Sums of squares for the gap of a 6-state chain with a matrix-product ground state

On an infinite chain with the states |0⟩, |1⟩, |2⟩, |3⟩, |4⟩, |5⟩, Ω has amplitudes ⋯A(s₁)A(s₂)⋯, where
A(0) = [[0,0,0], [1,0,0], [0,2,0]]
A(1) = [[0,1,0], [0,0,0], [0,0,0]]
A(2) = [[2,0,0], [0,−1,0], [0,0,2]]
A(3) = [[0,1,0], [0,0,1], [0,0,0]]
A(4) = [[0,0,0], [0,1,0], [0,0,−2]]
A(5) = [[0,0,0], [2,0,0], [0,−1,0]]
In H = Σhᵢ, each h projects 2 adjacent sites on the kernel of their density matrix in Ω. Bound the bulk gap Δ.

All bounds are rounded outwards (lower ones down, upper ones up). The factor after “at least” comes from the printed bounds, and is rounded down.

The entries of A(s₁)A(s₂) give the 2-site states that occur in Ω:
(1,1): |10⟩ + 2|15⟩ + 4|22⟩ + |30⟩ + 2|35⟩
(1,2): −|12⟩ + |14⟩ + 2|21⟩ + 2|23⟩ − |32⟩ + |34⟩
(1,3): |13⟩ + |33⟩
(2,1): 2|02⟩ − |20⟩ − 2|25⟩ + |40⟩ + 2|45⟩ + 4|52⟩
(2,2): |01⟩ + |03⟩ + |22⟩ − |24⟩ + 2|30⟩ − |35⟩ − |42⟩ + |44⟩ + 2|51⟩ + 2|53⟩
(2,3): −|23⟩ + 2|32⟩ − 2|34⟩ + |43⟩
(3,1): 2|00⟩ + 4|05⟩ − |50⟩ − 2|55⟩
(3,2): −2|02⟩ + 2|04⟩ + 4|20⟩ − 2|25⟩ − 4|40⟩ + 2|45⟩ + |52⟩ − |54⟩
(3,3): 2|03⟩ + 4|22⟩ − 4|24⟩ − 4|42⟩ + 4|44⟩ − |53⟩
They span 9 of 36 dimensions. Products of length 2 span all 3×3 matrices and 3 sites have exactly 9 zero-energy states. So on any longer stretch those differ only by their end indices, and Ω is the infinite chain's only one. The range of h, split into the parts P that it does not mix, is the orthogonal complement, spanned by these vectors:
P₁: |11⟩
P₂: |31⟩
P₃: |41⟩
P₄: |00⟩ + |55⟩; |00⟩ − |05⟩ − |55⟩; |00⟩ + 2|50⟩
P₅: |24⟩ − |42⟩; |24⟩ + |44⟩; |01⟩ − |15⟩ + |35⟩; |10⟩ − |30⟩ + |51⟩; |01⟩ + |15⟩ − |35⟩ − |51⟩; |10⟩ − |15⟩ + |30⟩ − |51⟩; |01⟩ + |15⟩ − |22⟩ − |24⟩ + |35⟩; |01⟩ − 2|03⟩ − |24⟩; |03⟩ − |10⟩ + |24⟩ + |30⟩ + |51⟩ − 2|53⟩
P₆: |20⟩ + |40⟩; |25⟩ + |45⟩; |02⟩ − |25⟩ − |52⟩ − |54⟩; |02⟩ + |04⟩ + |45⟩ − |52⟩ + |54⟩; |04⟩ + |25⟩ − |45⟩ + |52⟩ − |54⟩; 2|02⟩ − |04⟩ + |20⟩ + |25⟩ − |40⟩
P₇: |12⟩ + |14⟩; |32⟩ + |34⟩; |12⟩ − |14⟩ + |21⟩; |21⟩ − |23⟩ − |43⟩; |14⟩ − |23⟩ − |32⟩ + |43⟩
P₈: |13⟩ − |33⟩

The transfer map E(X) = ΣA(s)XA(s)ᵀ is [[4,2,0], [5,2,1], [0,5,8]] on X₁₁,X₂₂,X₃₃, [[−2,1], [0,−4]] on X₁₂,X₂₃ (likewise transposed) and 4 on X₁₃ (likewise transposed). From (x + 4)²(x + 2)²(x − 4)²(x − 9)(x² − 5x − 4) = 0 its top eigenvalue is λ = 9, with left eigenvector L = diag(1, 1, 1) and right R = diag(2, 5, 25). The next in modulus is 5.70, so the correlation length is 2.19.

One site has density matrix [[22,0,0,0,0,−6], [0,5,0,5,0,0], [0,0,113,0,−105,0], [0,5,0,30,0,0], [0,0,−105,0,105,0], [−6,0,0,0,0,13]]/288. A single mode Σₓe^(ikx)(Oₓ − ⟨O⟩)Ω is orthogonal to Ω, so Δ is at most its energy f/S, where f and S are the Fourier sums over all x of ⟨O₀†HOₓ⟩ and of the connected Cₓ = ⟨O₀†Oₓ⟩. Cₓ and S come from unrounded values. The 9 best distinct bounds from the |s⟩⟨t|, with k the best multiple of π/2 or π/3 for each O:
O | ⟨O⟩ | C₀, C₁, C₂ | f | k | S | Δ ≤
|0⟩⟨2| | 0 | 113/288, −11/648, 89/11664 | 0.4660 + 0.2164 cos k | π | 305/672 | 0.550
|0⟩⟨4| | 0 | 35/96, −5/324, 85/11664 | 0.419 + 0.213 cos k | π | 851/2016 | 0.489
|2⟩⟨0| | 0 | 11/144, −11/648, 89/11664 | 0.08394 + 0.004338 cos k | π | 139/1008 | 0.578
|2⟩⟨1| | 0 | 5/288, −5/1296, 5/5832 | 0.017187 − 0.0018543 cos k | π | 55/2016 | 0.698
|2⟩⟨3| | 0 | 5/48, −5/216, 10/729 | 0.1228 + 0.009778 cos k | π | 205/1008 | 0.556
|3⟩⟨2| | 0 | 113/288, −5/216, 10/729 | 0.3969 + 0.2200 cos k | π | 991/2016 | 0.360
|3⟩⟨4| | 0 | 35/96, −25/1296, 25/2916 | 0.3593 + 0.2159 cos k | π | 125/288 | 0.331
|4⟩⟨0| | 0 | 11/144, −5/324, 85/11664 | 0.0971 + 0.00591 cos k | π | 15/112 | 0.681
|5⟩⟨5| | 13/288 | 0.0431, 29/27648, 0.00161 | 0.0446 − 0.0150 cos k | 0 | 0.0536 | 0.553
Optimizing a plane wave of one tensor B that replaces the A's on 1, 2 sites (45, 270 parameters, 0.2 s) gives Δ ≤ 0.0647, 0.0522 at k = 0.

Lower bounds. Let εₘ be the least nonzero level of m consecutive terms with open ends. Terms more than 1 apart commute, so their products are ≥ 0, and ‖h‖ ≤ 1. Squaring the block and adding its translates, as Knabe did, then gives Δ ≥ (mεₘ − 1)/(m − 1), which no length below makes positive. More flexibly, a semidefinite program makes Σᵢⱼhᵢhⱼ/(m − |i − j|) − γΣhᵢ/m + Y⊗1 − 1⊗Y ≥ 0 on the block, where Y acts on the excited states of m − 1 terms, within each class of strings that they connect. Over all translates Y cancels and only distant products are missing, so H² ≥ γH and Δ ≥ γ.
m | largest matrix | εₘ ≥ | unknowns in Y | γ | seconds
2 | 56 | 0.1713 | 91 | fails (≈ −0.54) | 0.1
3 | 304 | 0.1117 | 4174 | fails (≈ −0.071) | 30

So Δ ≤ 0.0522, and none of these lower bounds is positive. The level ε₃ exceeds Δ by a factor of at least 2.1. A ring of 5 sites has gap 0.0404 (uncertified).